Rydberg blockade on a king's graph with vacancies (11 atoms), at detuning Δ = 1.5

11 atoms sit on a square grid of spacing 1 (dots are empty):
  1  .  2  3
  .  4  5  6
  7  8  .  9
  .  . 10 11
A radius of 1.6 blockades 19 pairs: 1–4, 2–3, 2–4, 2–5, 2–6, 3–5, 3–6, 4–5, 4–7, 4–8, 5–6, 5–8, 5–9, 6–9, 7–8, 8–10, 9–10, 9–11, 10–11. No such pair may be doubly excited. In units of half the Rabi frequency, H = −Σ σˣᵢ − Δk on the allowed configurations, where k counts excited atoms and Δ = 1.5. Bound the lowest energy E₀.

Bounds, including those on Hψ/ψ, ⟨k⟩ and the cliques' levels, are rounded outwards (lower ones down, upper ones up). Widths come from the printed bounds.

Keeping the blockade only inside the cliques {1}, {2,3,5,6}, {4,7,8}, {9,10,11} enlarges the space, which can only lower the energy. Each clique is then a superatom whose drive grows as √size, with lowest level −(1.5 + √(2.25 + 4×4))/2 > −2.887, −(1.5 + √(2.25 + 4×3))/2 > −2.638 and −(1.5 + √(2.25 + 4×1))/2 = −2, so E₀ ≥ −2.887 − 2×2.638 − 2 = −10.163.

Off-diagonal elements are ≤ 0, so E₀ ≥ min Hψ/ψ for any ψ > 0 (Barta). The N(k) configurations with k excitations leave at most F(k) atoms free to be excited. Take ψ = 0.85ᵏ. Then Hψ/ψ (last column) is lowest for an excited set that leaves the most free:
k | N | such a set | its free atoms | F | −k/0.85 − 1.5k − 0.85F ≥
0 | 1 | {} | {1…11} | 11 | −9.35
1 | 11 | {1} | {2,3,5…11} | 9 | −10.33
2 | 36 | {1,7} | {2,3,5,6,9,10,11} | 7 | −11.31
3 | 42 | {1,7,10} | {2,3,5,6} | 4 | −11.43
4 | 15 | {1,2,7,9} | {} | 0 | −10.71
So this ψ gives E₀ ≥ −11.43. From above, ψ = 1.2ᵏ weights the rows by N×1.44ᵏ ≈ 1, 15.8, 74.6, 125, 64.5. The unrounded weights give ⟨k⟩ ≥ 2.840, so E₀ ≤ −(1.5 + 2/1.2)⟨k⟩ ≤ −8.99.

Now let ψ be any function of k. Barta gives E₀ ≥ −11.12 if every ratio r(k) = ψ(k+1)/ψ(k) has F(k)r(k) ≤ 11.12 − 1.5k − k/r(k−1). Rounding each down:
  r(0) = 11.12/11 → 1.01
  r(1) = (11.12 − 1.5 − 1/1.01)/9 → 0.958
  r(2) = (11.12 − 3 − 2/0.958)/7 → 0.861
  r(3) = (11.12 − 4.5 − 3/0.861)/4 → 0.783
and finally 11.12 − 6 − 4/0.783 ≈ 0.011 ≥ 0. This is a tridiagonal eigenproblem with squared off-diagonals (k+1)F(k) = 11, 18, 21, 16. Rayleigh's upper bound replaces F(k) by its mean (k+1)N(k+1)/N(k), giving 11, 2²×36/11 ≈ 13.1, 3²×42/36 ≈ 10.5, 4²×15/42 ≈ 5.71.

Or each excited atom brings its own factor:
atoms | neighbours | factor | true occupation ≈
1 | 1: {4} | 1.73 | 0.79
7 | 7: {4,8} | 1.18 | 0.59
11 | 11: {9,10} | 0.88 | 0.37
3 | 3: {2,5,6} | 0.72 | 0.24
10 | 10: {8,9,11} | 0.88 | 0.20
2 | 2: {3,4,5,6} | 0.72 | 0.23
6 | 6: {2,3,5,9} | 0.72 | 0.13
8 | 8: {4,5,7,10} | 1.18 | 0.14
9 | 9: {5,6,10,11} | 0.88 | 0.13
4 | 4: {1,2,5,7,8} | 0.34 | 0.004
5 | 5: {2,3,4,6,8,9} | 0.72 | 0.09
Of the 105 configurations, none is worse than the first of these three:
  {3,4} excited, {9,10,11} free: −3 − 1/0.72 − 1/0.34 − 3×0.88 ≥ −9.971
  {1,3} excited, {7…11} free: −3 − 1/1.73 − 1/0.72 − 2×1.18 − 3×0.88 ≥ −9.967
  {1,2} excited, {7…11} free: −3 − 1/1.73 − 1/0.72 − 2×1.18 − 3×0.88 ≥ −9.967
So E₀ ≥ −9.971, against −11.43 with one factor.

Barta's and Rayleigh's bounds, each optimized separately, with parameters counted after symmetry and widths relative to the 3.5252 that driving provably gains below −6:
  ψ(k), from the two tridiagonal eigenvalues (4 parameters): [−11.1137, −9.0339], 59%
  a factor per excited atom (11 parameters): [−9.9507, −9.4986], 13%
  × a function of k (14 parameters): [−9.8955, −9.5003], 11%
  × a factor per free atom (21 parameters): [−9.6095, −9.5239], 2.4%
  × pair factors at distance 2 in the blockade graph (39 parameters): [−9.5763, −9.5244], 1.5%
  eigenvector (all 105 configurations): [−9.5253, −9.5252]

Elsewhere ψ(k) gives [−2.47, −2.25] at Δ = −4, [−7.27, −5.70] at Δ = 0, [−12.60, −10.49] at Δ = 2 and [−80.79, −80.28] at Δ = 20. For large Δ the ends approach −4Δ − 16/Δ and −4Δ − 5.71/Δ.